Anisotropic Rabi model with a Stark term and a Kerr term: which of two sectors lies lower

A doublet (σz = ±1, σ₊ = σ₋† = |↑⟩⟨↓|) couples to an untruncated oscillator a. In units of a's quantum,
H = a†a + σz − 0.1σz a†a + 0.1a†²a² + (aσ₊ + a†σ₋) + 0.4(a†σ₊ + aσ₋).
E₁ is the lowest energy among the states that H connects to |0,↓⟩ (no quanta), and E₂ the same for |0,↑⟩. Enclose E₂ − E₁.

Bounds are rounded outwards (lower ones down, upper ones up), and pivots are rounded down. Gaps come from the printed numbers.

First sector. aσ₊ annihilates |0,↓⟩, and a†σ₊ and a†σ₋ alternately generate |0,↓⟩, |1,↑⟩, |2,↓⟩, |3,↑⟩, |4,↓⟩, …. In this chain d(n) = ⟨n|H|n⟩ and β(n) = ⟨n−1|H|n⟩², counting sites from 0.
|2j,↓⟩: d(2j) = 2j − 1 + 0.1(2j) + 0.1(2j)(2j−1) = 0.4j² + 2j − 1, β(2j) = 2j.
|2j+1,↑⟩: d(2j+1) = (2j+1) + 1 − 0.1(2j+1) + 0.1(2j+1)(2j) = 0.4j² + 2j + 1.9, β(2j+1) = 0.16(2j+1).
Thus d = −1, 1.9, 1.4, 4.3, 4.6, 7.5, 8.6, 11.5, … and β = 0, 0.16, 2, 0.48, 4, 0.8, 6, 1.12, ….

Second sector. aσ₋ annihilates |0,↑⟩, and a†σ₋ and a†σ₊ alternately generate |0,↑⟩, |1,↓⟩, |2,↑⟩, |3,↓⟩, |4,↑⟩, ….
|2j,↑⟩: d(2j) = 2j + 1 − 0.1(2j) + 0.1(2j)(2j−1) = 0.4j² + 1.6j + 1, β(2j) = 0.16(2j).
|2j+1,↓⟩: d(2j+1) = (2j+1) − 1 + 0.1(2j+1) + 0.1(2j+1)(2j) = 0.4j² + 2.4j + 0.1, β(2j+1) = 2j+1.
Thus d = 1, 0.1, 3, 2.9, 5.8, 6.5, 9.4, 10.9, … and β = 0, 1, 0.32, 3, 0.64, 5, 0.96, 7, ….

In the first sector, ψ = (50, −9, 6, −1) has Σψ² = 2618 and Σdψ² = −2500 + 153.9 + 50.4 + 4.3 = −2291.4, and the links subtract 2(450√0.16 + 54√2 + 6√0.48) ≥ 521, so ⟨H⟩ ≤ (−2291.4 − 521)/2618 ≤ −1.074. For any weight q > 0, a link can lower the energy by at most qψ(n)² + (β/q)ψ(n−1)², by a completed square. So H ≥ diag R, with R(n) = d(n) − q(n) − β(n+1)/q(n+1) and q(0) = 0. In the second sector, q(2j) = 2j and q(2j+1) = 2j+1 give
R(2j) = 0.4j² + 1.6j + 1 − 2j − 1 = 0.4j² − 0.4j,
R(2j+1) = 0.4j² + 2.4j + 0.1 − (2j+1) − 0.16 = 0.4j² + 0.4j − 1.06.
Beyond site 3, R(n) ≥ R(4) = 0.8 ≥ x = −0.631, so there the pivots of H − x, eliminated inwards by p(n) = d(n) − x − β(n+1)/p(n+1), are at least q(n). From q(4) = 4, rounding down:
p(3): 3.531 − 0.64/4 → 3.371
p(2): 3.631 − 3/3.371 → 2.741
p(1): 0.731 − 0.32/2.741 → 0.614
p(0): 1.631 − 1/0.614 → 0.002
All are positive, so E₂ ≥ −0.631 > −1.074 ≥ E₁.

Conversely, for E₂, ψ = (6, −10, 2, −1) has Σψ² = 141 and Σdψ² = 36 + 10 + 12 + 2.9 = 60.9, and the links subtract 2(60√1 + 20√0.32 + 2√3) ≥ 149.55, so ⟨H⟩ ≤ (60.9 − 149.55)/141 ≤ −0.628. For E₁, q(2j) = 2j and q(2j+1) = 2j+1 give
R(2j) = 0.4j² + 2j − 1 − 2j − 0.16 = 0.4j² − 1.16,
R(2j+1) = 0.4j² + 2j + 1.9 − (2j+1) − 1 = 0.4j² − 0.1.
Beyond site 3, R(n) ≥ R(4) = 0.44 ≥ x = −1.077, and from q(4) = 4:
p(3): 5.377 − 4/4 → 4.377
p(2): 2.477 − 0.48/4.377 → 2.367
p(1): 2.977 − 2/2.367 → 2.132
p(0): 0.077 − 0.16/2.132 → 0.001
Hence 0.443 ≤ E₂ − E₁ ≤ −0.628 + 1.077 = 0.449.

With more digits, and the two gaps' sum relative to the splitting of about 0.445:
last site kept | E₁ | E₂ | both gaps/splitting | decided | time
1 | [−1.081, −1.054] | [−0.67, −0.54] | 0.35 | yes | 9 ms
2 | [−1.0758, −1.0738] | [−0.634, −0.609] | 0.061 | yes | 7 ms
3 | [−1.07514, −1.07488] | [−0.6303, −0.6290] | 0.0035 | yes | 8 ms
4 | [−1.0750533, −1.0750478] | [−0.62988, −0.62974] | 3.3e-4 | yes | 8 ms
5 | [−1.07505138, −1.07505095] | [−0.6298349, −0.6298325] | 6.4e-6 | yes | 8 ms
So 0.4452160 ≤ E₂ − E₁ ≤ 0.4452189 from the last row, against 1.1 without the coupling. The last row's upper states have ⟨a†a⟩ ≈ 0.0584 and ⟨σz⟩ ≈ −0.932, against ⟨a†a⟩ ≈ 0.782 and ⟨σz⟩ ≈ −0.414 (uncertified).

With the couplings scaled by λ:
λ | E₂ − E₁
0.25 | [1.03, 1.04]
0.5 | [0.868, 0.869]
0.75 | [0.663, 0.664]
1 | [0.445, 0.446]
1.25 | [0.235, 0.236]
1.5 | [0.0652, 0.0653]
2 | [−0.0522, −0.0521]
Both levels are continuous in λ, so they cross between λ = 1.5 and 2.